Sturmian bounds for H₆⁵⁺ as a piece of the simple cubic lattice

Nuclei 1–6, each of charge 1, are fixed at (0,1,0), (0,1,1), (1,0,1), (1,1,1), (1,2,1) and (2,1,1), in units of 2.5. An electron in ℝ³, at distances r₁, …, r₆ from them, has H = −½Δ − 1/r₁ − … − 1/r₆ in atomic units. We enclose its ground energy E.

Bounds are rounded outwards (lower ones down, upper ones up), and the ratios Mv/v up for E's lower bound and down for its upper one. Gaps and percentages of −E come from the printed bounds.

The point group Cs makes the sites within {3,5} equivalent. The table gives the distances Rᵢⱼ, the potential of the other charges Zⱼ, and ⟨H⟩ (rounded up) in each nucleus's own 1s orbital. Distances, overlaps and matrices are shown rounded, but used unrounded.
site | to 1 | to 2 | to 3 | to 4 | to 5 | to 6 | Σ Zⱼ/Rᵢⱼ | 1s energy
1 | 0 | 2.5 | 4.33 | 3.54 | 4.33 | 5.59 | 1.32 | −1.81
2 | 2.5 | 0 | 3.54 | 2.5 | 3.54 | 5 | 1.57 | −2.04
3 | 4.33 | 3.54 | 0 | 2.5 | 5 | 3.54 | 1.40 | −1.88
4 | 3.54 | 2.5 | 2.5 | 0 | 2.5 | 2.5 | 1.88 | −2.34
6 | 5.59 | 5 | 3.54 | 2.5 | 3.54 | 0 | 1.34 | −1.83
Site 4 gives E ≤ −2.34, and merging all 6 units of charge gives E ≥ −18.

In the inner product of −½Δ + k²/2, k/rᵢ = Σₙ Pᵢₙ/n, where Pᵢₙ projects on the n² Sturmians of shell n about site i (hydrogen orbitals, all with exponent k). So H ≥ −k²/2 exactly when K = Σ ZᵢPᵢₙ/n is at most k (Birman–Schwinger). Past shell N, replacing 1/n by 1/(N+1) raises K and gives a lower bound on E, while replacing it by 0 gives an upper bound. As Σₙ Pᵢₙ = 1, either leaves a finite matrix.

For N = 1, K ≤ 3 + ½Σ ZᵢPᵢ₁, and that sum's nonzero eigenvalues are those of Mᵢⱼ = S(Rᵢⱼ)Zⱼ, with the overlap S(R) = (1+kR)e^(−kR). For a positive v, the top one lies between the least and greatest (Mv)ᵢ/vᵢ (Collatz–Wielandt). At k = 3.55, S(2.5) = 0.0014 and the rest are under 0.0005. With v = 1 the greatest ratio is 1.006. So K ≤ 3 + 1.006/2 ≤ 3.55, and E ≥ −6.30125.
For the upper bound, K ≥ Σ ZᵢPᵢ₁. At k = 1.35, S(2.5) = 0.150, S(3.54) = 0.049, S(4.33) = 0.020, S(5) = 0.0091 and S(5.59) = 0.0045. Here are M, with its columns summed over equivalent sites, and a v:
M | 1 | 2 | 3,5 | 4 | 6 | v | Mv/v
1 | 1 | 0.150 | 0.040 | 0.049 | 0.005 | 2 | 1.366
2 | 0.150 | 1 | 0.098 | 0.150 | 0.009 | 3 | 1.370
3 | 0.020 | 0.049 | 1.009 | 0.150 | 0.049 | 2 | 1.450
4 | 0.049 | 0.150 | 0.299 | 1 | 0.150 | 4 | 1.361
6 | 0.005 | 0.009 | 0.098 | 0.150 | 1 | 2 | 1.415
So K reaches 1.361 ≥ 1.35, and E ≤ −0.91125.

More shells, with k tuned, give these bounds in interval arithmetic. Only functions invariant under Cs are needed, as the ground state is positive.
N | functions | tail 6/(N+1) | lower | upper | gap/(−E) | time
1 | 5 | 3 | −6.14 | −0.94 | 216% | 20 ms
2 | 21 | 2 | −3.60 | −1.33 | 94% | 20 ms
3 | 54 | 3/2 | −2.74 | −1.77 | 40% | 20 ms
4 | 110 | 6/5 | −2.51 | −2.11 | 17% | 30 ms
6 | 315 | 6/7 | −2.430 | −2.372 | 2.4% | 80 ms
8 | 684 | 2/3 | −2.417 | −2.393 | 1.0% | 0.4 s
11 | 1650 | 1/2 | −2.4115 | −2.4023 | 0.38% | 4.5 s
From N = 6 to 11 the gap falls like N^−3.0. The upper bound passes site 4's −2.34 by N = 6. An uncertified Ritz calculation in 294 Gaussians gives −2.4080.

A cut only misprices the weight beyond it. Here, uncertified, are the N = 11 trial state's weights ⟨Pᵢₙ⟩ in percent, the Gaussians' ⟨1/rᵢ⟩ = −∂E/∂Zᵢ, and the same derivative of the N = 2 lower bound.
site | n=1 | 2 | 3 | 4 | 5 | 6 | 7 | n>7 | ⟨1/rᵢ⟩ | at N=2
1 | 1.1 | 3.9 | 12.8 | 26.1 | 29.2 | 16.4 | 4.6 | 5.9 | 0.316 | 0.944
2 | 8.5 | 15.9 | 27.1 | 28.6 | 13.7 | 2.8 | 0.9 | 2.5 | 0.487 | 1.18
3 | 3.4 | 10.0 | 24.9 | 34.1 | 19.3 | 4.0 | 1.2 | 3.1 | 0.406 | 1.04
4 | 50.2 | 32.3 | 11.9 | 3.4 | 1.4 | 0.2 | 0.2 | 0.4 | 0.969 | 1.67
6 | 2.3 | 7.6 | 21.3 | 32.8 | 22.7 | 7.1 | 2.0 | 4.2 | 0.373 | 1.03
So ⟨−½Δ⟩ ≈ −2.408 + 0.316 + 0.487 + 2×0.406 + 0.969 + 0.373 ≈ 0.55. Cutting only some sites from 8 shells to 2 drops the lower bound from −2.417 to −2.674 for {3,5} (11% of −E), −2.600 for {1} (7.6%), −2.560 for {6} (6.0%), −2.517 for {2} (4.2%) and −2.433 for {4} (0.67%).

Taking one nucleus away, with the others fixed, releases its repulsion less the rise in E:
removed | N | new E | repulsion lost | net energy released
1 | 16 | [−2.1157, −2.1131] | [1.3236, 1.3237] | [1.025, 1.038]
2 | 10 | [−2.016, −2.004] | [1.5656, 1.5657] | [1.158, 1.180]
3 | 8 | [−2.057, −2.035] | [1.3966, 1.3967] | [1.020, 1.052]
4 | 10 | [−1.771, −1.755] | [1.8828, 1.8829] | [1.226, 1.252]
6 | 10 | [−2.0829, −2.0731] | [1.3445, 1.3446] | [1.006, 1.026]
Losing nucleus 4 provably releases most among these.